Pair creation of bosons on a graph of six sites and six bonds

The a are boson annihilation operators. Enclose the lowest eigenvalue E₀ of
  (a) H = 9a₁†a₁ + 9a₂†a₂ + 5a₃†a₃ + 7a₄†a₄ + 7a₅†a₅ + 7a₆†a₆ + (2a₁a₂ + a₂a₃ + 2a₃a₄ + 2a₃a₅ + 2a₃a₆ + a₅a₆ + h.c.)
  (b) H = 9a₁†a₁ + 10a₂†a₂ + 9a₃†a₃ + 8a₄†a₄ + 8a₅†a₅ + 8a₆†a₆ + (2a₁a₂ + 4a₂a₃ − 2a₃a₄ + 2a₃a₅ + 2a₃a₆ − 2a₅a₆ + h.c.)
  (c) H = 10a₁†a₁ + 8a₂†a₂ + 10a₃†a₃ + 10a₄†a₄ + 10a₅†a₅ + 10a₆†a₆ + (3a₁a₂ + 2a₂a₃ − 2a₃a₄ + 2a₃a₅ + 2a₃a₆ + 2a₅a₆ + h.c.)

Bounds are rounded outwards (lower ones down, upper ones up). Percentages come from the rounded numbers as printed.

(a) Write |A|² for A†A, and share each pair term between the squares of its two sites:
  |8a₁ + a₂†|² = 1 + 64a₁†a₁ + a₂†a₂ + (8a₁a₂ + h.c.)
  |2a₁† + 16a₂ + a₃†|² = 5 + 4a₁†a₁ + 256a₂†a₂ + a₃†a₃ + (32a₁a₂ + 2a₃†a₁ + 16a₂a₃ + h.c.)
  |a₂† + 8a₃ + 2a₄† + 2a₅† + 2a₆†|² = 13 + a₂†a₂ + 64a₃†a₃ + 4a₄†a₄ + 4a₅†a₅ + 4a₆†a₆ + (8a₂a₃ + 2a₄†a₂ + 2a₅†a₂ + 2a₆†a₂ + 16a₃a₄ + 16a₃a₅ + 16a₃a₆ + 4a₅†a₄ + 4a₆†a₄ + 4a₆†a₅ + h.c.)
  |a₃† + 6a₄|² = 1 + a₃†a₃ + 36a₄†a₄ + (6a₃a₄ + h.c.)
  |2a₃† + 12a₅ + a₆†|² = 5 + 4a₃†a₃ + 144a₅†a₅ + a₆†a₆ + (24a₃a₅ + 2a₆†a₃ + 12a₅a₆ + h.c.)
  |2a₃† + a₅† + 12a₆|² = 5 + 4a₃†a₃ + a₅†a₅ + 144a₆†a₆ + (2a₅†a₃ + 24a₃a₆ + 12a₅a₆ + h.c.)
Subtracting these from H with weights 1/8, 1/32, 1/16, 1/6, 1/24, 1/24 leaves R, where
  96R = −161 + 84a₁†a₁ + 78a₂†a₂ + 45a₃†a₃ + 72a₄†a₄ + 68a₅†a₅ + 68a₆†a₆ − (6a₃†a₁ + 12a₄†a₂ + 12a₅†a₂ + 12a₆†a₂ + 8a₅†a₃ + 8a₆†a₃ + 24a₅†a₄ + 24a₆†a₄ + 24a₆†a₅ + h.c.).
Its quadratic part is diagonally dominant, hence nonnegative, so E₀ ≥ −161/96 ≥ −1.6771.

For an upper bound, take (13 − a₁†a₂† − a₂†a₃† − 2a₃†a₄† − 2a₃†a₅† − 2a₃†a₆† − a₅†a₆†)|0⟩. With amplitudes v₀ and vᵢⱼ, pair couplings g and frequencies ω, the energy is 2v₀Σ gᵢⱼvᵢⱼ + Σ (ωᵢ + ωⱼ)vᵢⱼ² over the squared norm. So ⟨H⟩ = [26·(−16) + 18 + 14 + 12·4 + 12·4 + 12·4 + 14]/184 = −113/92 ≤ −1.2282.

Hence −1.6771 ≤ E₀ ≤ −1.2282, a gap of 37% of the trial energy's depth below the vacuum (at 0). Numerically (uncertified) E₀ ≈ −1.4992, so the upper bound has 60% of the slack.

(b) Take
  |8a₁ + a₂†|² = 1 + 64a₁†a₁ + a₂†a₂ + (8a₁a₂ + h.c.)
  |a₁† + 8a₂ + 2a₃†|² = 5 + a₁†a₁ + 64a₂†a₂ + 4a₃†a₃ + (8a₁a₂ + 2a₃†a₁ + 16a₂a₃ + h.c.)
  |2a₂† + 7a₃ − a₄† + a₅† + a₆†|² = 7 + 4a₂†a₂ + 49a₃†a₃ + a₄†a₄ + a₅†a₅ + a₆†a₆ + (14a₂a₃ − 2a₄†a₂ + 2a₅†a₂ + 2a₆†a₂ − 7a₃a₄ + 7a₃a₅ + 7a₃a₆ − a₅†a₄ − a₆†a₄ + a₆†a₅ + h.c.)
  |−a₃† + 7a₄|² = 1 + a₃†a₃ + 49a₄†a₄ − (7a₃a₄ + h.c.)
  |a₃† + 7a₅ − a₆†|² = 2 + a₃†a₃ + 49a₅†a₅ + a₆†a₆ + (7a₃a₅ − a₆†a₃ − 7a₅a₆ + h.c.)
  |a₃† − a₅† + 7a₆|² = 2 + a₃†a₃ + a₅†a₅ + 49a₆†a₆ − (a₅†a₃ − 7a₃a₆ + 7a₅a₆ + h.c.)
Subtracting these from H with weights 1/8, 1/8, 1/7, 1/7, 1/7, 1/7 leaves R, where
  56R = −138 + 49a₁†a₁ + 73a₂†a₂ + 60a₃†a₃ + 48a₄†a₄ + 40a₅†a₅ + 40a₆†a₆ − (14a₃†a₁ − 16a₄†a₂ + 16a₅†a₂ + 16a₆†a₂ − 8a₅†a₃ − 8a₆†a₃ − 8a₅†a₄ − 8a₆†a₄ + 8a₆†a₅ + h.c.).
Its quadratic part is diagonally dominant, hence nonnegative, so E₀ ≥ −69/28 ≥ −2.4643.

For an upper bound, take (10 − a₁†a₂† − 2a₂†a₃† + a₃†a₄† − a₃†a₅† − a₃†a₆† + a₅†a₆†)|0⟩. So ⟨H⟩ = [20·(−18) + 19 + 19·4 + 17 + 17 + 17 + 16]/109 = −198/109 ≤ −1.8165.

Hence −2.4643 ≤ E₀ ≤ −1.8165, a gap of 36% of the trial energy's depth below the vacuum (at 0). Numerically E₀ ≈ −2.2258, so the upper bound has 63% of the slack.

(c) Take
  |6a₁ + a₂†|² = 1 + 36a₁†a₁ + a₂†a₂ + (6a₁a₂ + h.c.)
  |3a₁† + 14a₂ + 2a₃†|² = 13 + 9a₁†a₁ + 196a₂†a₂ + 4a₃†a₃ + (42a₁a₂ + 6a₃†a₁ + 28a₂a₃ + h.c.)
  |a₂† + 9a₃ − a₄† + a₅† + a₆†|² = 4 + a₂†a₂ + 81a₃†a₃ + a₄†a₄ + a₅†a₅ + a₆†a₆ + (9a₂a₃ − a₄†a₂ + a₅†a₂ + a₆†a₂ − 9a₃a₄ + 9a₃a₅ + 9a₃a₆ − a₅†a₄ − a₆†a₄ + a₆†a₅ + h.c.)
  |−a₃† + 9a₄|² = 1 + a₃†a₃ + 81a₄†a₄ − (9a₃a₄ + h.c.)
  |a₃† + 9a₅ + a₆†|² = 2 + a₃†a₃ + 81a₅†a₅ + a₆†a₆ + (9a₃a₅ + a₆†a₃ + 9a₅a₆ + h.c.)
  |a₃† + a₅† + 9a₆|² = 2 + a₃†a₃ + a₅†a₅ + 81a₆†a₆ + (a₅†a₃ + 9a₃a₆ + 9a₅a₆ + h.c.)
Subtracting these from H with weights 1/4, 1/28, 1/9, 1/9, 1/9, 1/9 leaves R, where
  252R = −432 + 171a₁†a₁ + 161a₂†a₂ + 132a₃†a₃ + 224a₄†a₄ + 196a₅†a₅ + 196a₆†a₆ − (54a₃†a₁ − 28a₄†a₂ + 28a₅†a₂ + 28a₆†a₂ + 28a₅†a₃ + 28a₆†a₃ − 28a₅†a₄ − 28a₆†a₄ + 28a₆†a₅ + h.c.).
Its quadratic part is diagonally dominant, hence nonnegative, so E₀ ≥ −12/7 ≥ −1.7143.

For an upper bound, take (11 − 2a₁†a₂† − a₂†a₃† + a₃†a₄† − a₃†a₅† − a₃†a₆† − a₅†a₆†)|0⟩. So ⟨H⟩ = [22·(−16) + 18·4 + 18 + 20 + 20 + 20 + 20]/130 = −7/5 = −1.4.

Hence −1.7143 ≤ E₀ ≤ −1.4, a gap of 22% of the trial energy's depth below the vacuum (at 0). Numerically E₀ ≈ −1.6026, so the upper bound has 64% of the slack.